Ground-state bootstrap of two planar rotors with gear-like coupling

The angles φⱼ have period 2π, and nⱼ = −i ∂/∂φⱼ has no cut-off. H = 2n₁² + n₂² + V, with
  V = 2 cos 2φ₁ − 0.5 cos(φ₁ + φ₂) + 2 cos 2φ₂.
Bound the ground energy E₀ on both sides.

Bounds are rounded outwards (lower ones down, upper ones up). Gaps and growth factors come from the printed numbers.

The ground state is invariant under (φ₁, φ₂) → (−φ₁, −φ₂) and (φ₁, φ₂) → (φ₁ + π, φ₂ + π). For an angle θ, write i[H, θ] = 2κm with [θ, m] = i, and V′ = i[m, V]. The stationarity of m sin tθ is the recursion 2κt⟨m cos tθ m⟩ = ⟨V′ sin tθ⟩ − ½κt³⟨cos tθ⟩. For instance, at t = 1:
  θ = 2φ₁: κ = 8, m = 0.5n₁, V′ = −2 sin 2φ₁ + 0.25 sin(φ₁ + φ₂)
    ⟨m cos θ m⟩ = (−8 − 32⟨cos 2φ₁⟩ + ⟨cos(φ₁ − φ₂)⟩ + 8⟨cos 4φ₁⟩ − ⟨cos(3φ₁ + φ₂)⟩)/128
  θ = φ₁ + φ₂: κ = 3, m = (2n₁ + n₂)/3, V′ = (−16 sin 2φ₁ + 3 sin(φ₁ + φ₂) − 8 sin 2φ₂)/6
    ⟨m cos θ m⟩ = (3 − 18⟨cos(φ₁ + φ₂)⟩ − 24⟨cos(φ₁ − φ₂)⟩ + 16⟨cos(3φ₁ + φ₂)⟩ − 3⟨cos(2φ₁ + 2φ₂)⟩ + 8⟨cos(φ₁ + 3φ₂)⟩)/72
  θ = 2φ₂: κ = 4, m = 0.5n₂, V′ = 0.25 sin(φ₁ + φ₂) − 2 sin 2φ₂
    ⟨m cos θ m⟩ = (−8 + ⟨cos(φ₁ − φ₂)⟩ − 16⟨cos 2φ₂⟩ − ⟨cos(φ₁ + 3φ₂)⟩ + 8⟨cos 4φ₂⟩)/64

For a real periodic F, H is the local energy ε = (H exp F)/exp F plus a positive form in the operators ∂ⱼ − ∂ⱼF. Take
  F = −0.22 cos 2φ₁ + 0.07 cos(φ₁ + φ₂) − 0.36 cos 2φ₂
  ∂₁F = 0.44 sin 2φ₁ − 0.07 sin(φ₁ + φ₂)
  ∂₂F = −0.07 sin(φ₁ + φ₂) + 0.72 sin 2φ₂
  ε = −0.46015 + 0.24 cos 2φ₁ − 0.29 cos(φ₁ + φ₂) + 0.112 cos(φ₁ − φ₂) + 0.56 cos 2φ₂ + 0.1936 cos 4φ₁ − 0.0616 cos(3φ₁ + φ₂) + 0.00735 cos(2φ₁ + 2φ₂) − 0.0504 cos(φ₁ + 3φ₂) + 0.2592 cos 4φ₂
A sum of squares proves ε ≥ −1.42, so E₀ ≥ −1.42. With more harmonics,
  F = −0.23 cos 2φ₁ + 0.13 cos(φ₁ + φ₂) − 0.07 cos(φ₁ − φ₂) − 0.42 cos 2φ₂ − 0.01 cos 4φ₁ − 0.02 cos 4φ₂
  ε = −0.6019 + 0.1141 cos 2φ₁ − 0.2332 cos(φ₁ + φ₂) + 0.0188 cos(φ₁ − φ₂) + 0.2619 cos 2φ₂ − 0.1084 cos 4φ₁ − 0.1252 cos(3φ₁ + φ₂) + 0.0748 cos(3φ₁ − φ₂) + 0.02535 cos(2φ₁ + 2φ₂) + 0.00735 cos(2φ₁ − 2φ₂) − 0.1148 cos(φ₁ + 3φ₂) + 0.0692 cos(φ₁ − 3φ₂) + 0.0328 cos 4φ₂ + 0.0368 cos 6φ₁ − 0.0104 cos(5φ₁ + φ₂) + 0.0056 cos(5φ₁ − φ₂) − 0.0104 cos(φ₁ + 5φ₂) + 0.0056 cos(φ₁ − 5φ₂) + 0.0672 cos 6φ₂ + 0.0016 cos 8φ₁ + 0.0032 cos 8φ₂
Now ε ≥ −1.23, so E₀ ≥ −1.23.

At level L, an operator O combines products of up to L of V's exponentials, and of up to L − 1 with one nⱼ. Every state has ⟨O†O⟩ ≥ 0, and the ground state is stationary and has ⟨O†[H, O]⟩ ≥ 0 too. The least and greatest ⟨H⟩ that they allow bound E₀, by exactly checked semidefinite duals. The gap is from the lower bound to the best trial energy, relative to the energy gained from V, −E₀ ≈ 0.772.

L | operators | lower, from ⟨O†O⟩ alone | lower | upper | gap | seconds
1 | 9 | −1.310 | −0.978 | none | 0.27 | 0.08
2 | 35 | −0.801 | −0.7739 | 1.038 | 0.0029 | 0.5
3 | 85 | −0.7730 | −0.77169614 | 0.428 | 8.2×10⁻⁷ | 11

Trial states give E₀ ≤ −0.698 (a product state) and E₀ ≤ −0.77169551 (all |nⱼ| ≤ 15). The bootstrap's upper bound can't pass about −0.44, the ground energy with n shifted by (0.5, 0.5), whose commutators are the same. With constraints left out at level 2:

restriction | lower | distance from the best trial energy grows by
no exponential multiplies an nⱼ | −0.805 | ×15
only multiples of one term's angle | −0.798 | ×12
⟨O†[H, O]⟩ ≥ 0 only at level 1, stationarity kept | −0.795 | ×11
no product of two exponentials | −0.831 | ×27
no new operator uses 2φ₁ | −0.814 | ×19

The constraints bound other means too. The last two columns are uncertified.

mean of | certified at level 2, with ⟨H⟩ ≤ the trial energy | an optimum of ⟨O†O⟩ ≥ 0 at level 1 | product state
cos(φ₁ + φ₂) | [0.254, 0.336] | 0.46 | 0.033
cos 2φ₁ | [−0.269, −0.247] | −0.41 | −0.24
cos 2φ₂ | [−0.451, −0.421] | −0.53 | −0.42
n₁² | [0.149, 0.183] | 0.21 | 0.12
n₁n₂ | [0.0093, 0.0177] | −0.0012 | 0 within 10⁻⁴
n₂² | [0.405, 0.467] | 0.40 | 0.40

Second-order perturbation theory gives −0.7917, which is provably too low.